Order of two Bloch levels at Γ in a tetragonal lattice with space group P4₂/nmc

A particle in the infinite continuum has H = −∇² + V, with

V = −0.3 C₁ + 0.4 C₂ − 0.2 C₃
C₁ = sin x sin z − sin y sin z
C₂ = sin x sin y
C₃ = sin x sin 2z + sin y sin 2z

The coordinates are the phases bᵢ·r of the cell's reciprocal basis, so ∇² = ∂x² + ∂y² + 0.25∂z², with energies in units of ħ²b₁²/2m. Reciprocal vectors G = (h, j, l) have integer entries, and |G|² = h² + j² + 0.25l².

At Bloch vector k = (0, 0, 0), sector A is even under (x, y, z) → (−x + π, y, z), and odd under (−x, −y, −z) and (y, x, z + π). Sector B is even under (−x + π, y, z) and (x + π, y + π, −z), and odd under (−y + π, −x + π, z + π). Bound their lowest levels, E_A and E_B, and Δ = E_B − E_A.

Bounds are rounded outwards (lower ones down, upper ones up). Percentages, and bounds on Δ for this V, come from the printed numbers.

Term by term V ≥ −(0.3×2 + 0.4×1 + 0.2×2) = −1.4, and subdividing the cell proves V ≥ v = −1.01.

Sector A has symmetrized waves of kinetic energy 0.25, 1, 1.25, …, of which nine are needed.

function | kinetic energy t | mean square
f₁ = sin z | 0.25 | 1/2
f₂ = sin x − sin y | 1 | 1
f₃ = sin x cos z + sin y cos z | 1.25 | 1/2
f₄ = sin x cos 2z − sin y cos 2z | 2 | 1/2
f₅ = sin x sin y sin z | 2.25 | 1/8
f₆ = sin x cos 3z + sin y cos 3z | 3.25 | 1/2
f₇ = cos 2x sin z + cos 2y sin z | 4.25 | 1/2
f₈ = cos 2x sin y − sin x cos 2y | 5 | 1/2
f₉ = cos 2x sin 2z − cos 2y sin 2z | 5 | 1/2

C₁f₁ = (1/2) f₂ − (1/2) f₄
C₂f₁ = f₅
C₃f₁ = (1/2) f₃ − (1/2) f₆
Vf₁ = −0.15 f₂ − 0.1 f₃ + 0.15 f₄ + 0.4 f₅ + 0.1 f₆
C₁f₂ = f₁ − 2 f₅ − (1/2) f₇
C₂f₂ = −(1/2) f₂ − (1/2) f₈
C₃f₂ = −(1/2) f₉
Vf₂ = −0.3 f₁ − 0.2 f₂ + 0.6 f₅ + 0.15 f₇ − 0.2 f₈ + 0.1 f₉

So f₁ has energy θ = 0.25, and squared couplings (after normalization) w₂ = 0.15²×2 = 0.045, w₃ = 0.1² = 0.01, w₄ = 0.15² = 0.0225, w₅ = 0.4²/4 = 0.04 and w₆ = 0.1² = 0.01. Orthogonal to f₁ and f₂, H ≥ t + v ≥ 1.25 − 1.01 = 0.24. So E = 0.048 is a lower bound if the Schur complement of H − E on f₁ and f₂ is nonnegative. Each other function lowers that by at most the product of its couplings over t + v − E, which leaves 1/2 × [[a, b], [b, c]], with
a = 0.202 − 0.01/0.192 − 0.0225/0.942 − 0.04/1.192 − 0.01/2.192 ≥ 0.0879
c = 1.504 − 0.09/1.192 − 0.0225/3.192 − 0.05/3.942 ≥ 1.4087
|b| = |−0.3 − 0.06/1.192| ≤ 0.3504
As a > 0 and ac ≥ b², E_A ≥ 0.048. From above, f₁ + u f₂ has energy (0.25 − 0.6 u + 1.6 u²)/(1 + 2 u²), and u = 0.24 gives E_A ≤ 0.178.

Sector B starts at t = 0.25, 1.25, 2, …, of which ten are needed.

function | t | mean square
g₁ = cos z | 0.25 | 1/2
g₂ = sin x sin z + sin y sin z | 1.25 | 1/2
g₃ = sin x sin 2z − sin y sin 2z | 2 | 1/2
g₄ = sin x sin y cos z | 2.25 | 1/8
g₅ = sin x sin 3z + sin y sin 3z | 3.25 | 1/2
g₆ = cos 2x cos z + cos 2y cos z | 4.25 | 1/2
g₇ = cos 2x sin y sin z + sin x cos 2y sin z | 5.25 | 1/4
g₈ = cos 2x sin y sin 2z − sin x cos 2y sin 2z | 6 | 1/4
g₉ = cos 2x sin y sin 3z + sin x cos 2y sin 3z | 7.25 | 1/4
g₁₀ = cos 2x cos 2y cos z | 8.25 | 1/8

C₁g₁ = (1/2) g₃
C₂g₁ = g₄
C₃g₁ = (1/2) g₂ + (1/2) g₅
Vg₁ = −0.1 g₂ − 0.15 g₃ + 0.4 g₄ − 0.1 g₅
C₁g₄ = −(1/4) g₃ − (1/4) g₈
C₂g₄ = (1/4) g₁ − (1/4) g₆ + (1/4) g₁₀
C₃g₄ = (1/4) g₂ + (1/4) g₅ − (1/4) g₇ − (1/4) g₉
Vg₄ = 0.1 g₁ − 0.05 g₂ + 0.075 g₃ − 0.05 g₅ − 0.1 g₆ + 0.05 g₇ + 0.075 g₈ + 0.05 g₉ + 0.1 g₁₀

Here θ = 0.25, and w₂ = 0.1² = 0.01, w₃ = 0.15² = 0.0225, w₄ = 0.4²/4 = 0.04 and w₅ = 0.1² = 0.01. Keeping g₁ and g₄, with E = 0.123 below 1.25 − 1.01:
a = 0.127 − 0.01/0.117 − 0.0225/0.867 − 0.01/2.117 ≥ 0.0108
c = 0.53175 − 0.0025/0.117 − 0.005625/0.867 − 0.0025/2.117 − 0.01/3.117 − 0.00125/4.117 − 0.0028125/4.867 − 0.00125/6.117 − 0.0025/7.117 ≥ 0.498
|b| = |0.1 − 0.005/0.117 + 0.01125/0.867 − 0.005/2.117| ≤ 0.0679
As a > 0 and ac ≥ b², E_B ≥ 0.123. From above, g₁ + u g₄ has energy (0.25 + 0.2 u + 0.5625 u²)/(1 + 0.25 u²), and u = −0.2 gives E_B ≤ 0.231.

So far −0.055 ≤ Δ ≤ 0.183, which leaves the order open. Now let P project on a sector's n functions of least kinetic energy, listed above or not. Ritz's upper bound ignores the rest. Schur's lower bound keeps the couplings to them, but lowers V to −1.01 among them. Aronszajn's lowers W = V + 1.01 ≥ 0 to WP(PWP)⁻¹PW, and also bounds the second level, which Temple's inequality needs.

sector | n | Ritz (upper) | Schur | Aronszajn | Temple | (upper − best lower)/splitting | time
A | 1 | 0.25 | −0.15 | −0.11 | no bound | 436% | 4 ms
A | 3 | 0.171 | 0.087 | 0.096 | 0.020 | 91% | 4 ms
A | 7 | 0.1238 | 0.1203 | 0.1205 | 0.1071 | 4.0% | 3 ms
A | 16 | 0.121088 | 0.121019 | 0.121020 | 0.120434 | 0.082% | 5 ms
A | 37 | 0.12102799 | 0.12102788 | 0.12102788 | 0.12102620 | 0.00013% | 7 ms
B | 1 | 0.25 | 0.10 | 0.11 | −1.09 | 170% | 3 ms
B | 3 | 0.228 | 0.181 | 0.185 | 0.172 | 52% | 4 ms
B | 7 | 0.20409 | 0.20341 | 0.20343 | 0.20199 | 0.80% | 3 ms
B | 17 | 0.203571 | 0.203545 | 0.203545 | 0.203426 | 0.032% | 3 ms
B | 40 | 0.20354872 | 0.20354870 | 0.20354870 | 0.20354859 | 2.4×10⁻⁵% | 5 ms

Hence 0.08252071 ≤ Δ ≤ 0.08252084, and A is lower. Among all the levels at this k (uncertified), E_A is band 2 and E_B is band 3.

First-order perturbation theory gives Δ = 0, missing the splitting. Second order gives 0.25 − 0.045/0.75 − 0.01/1 − 0.0225/1.75 − 0.04/2 − 0.01/3 ≈ 0.14381 for A, which is provably too high, by about 28% of |Δ|. For B it gives 0.25 − 0.01/1 − 0.0225/1.75 − 0.04/2 − 0.01/3 ≈ 0.20381, which is provably too high, by about 0.32% of |Δ|.

With λV in place of V, the two unrounded second-order sums predict Δ ≈ 0.06 λ².

λ | predicted | certified Δ
−1 | 0.0600 | [0.0353, 0.0354]
0.25 | 0.00375 | [0.00418, 0.00419]
0.5 | 0.0150 | [0.0183, 0.0184]
1 | 0.0600 | [0.0825, 0.0826]
2 | 0.240 | [0.318, 0.319]
4 | 0.960 | [0.793, 0.794]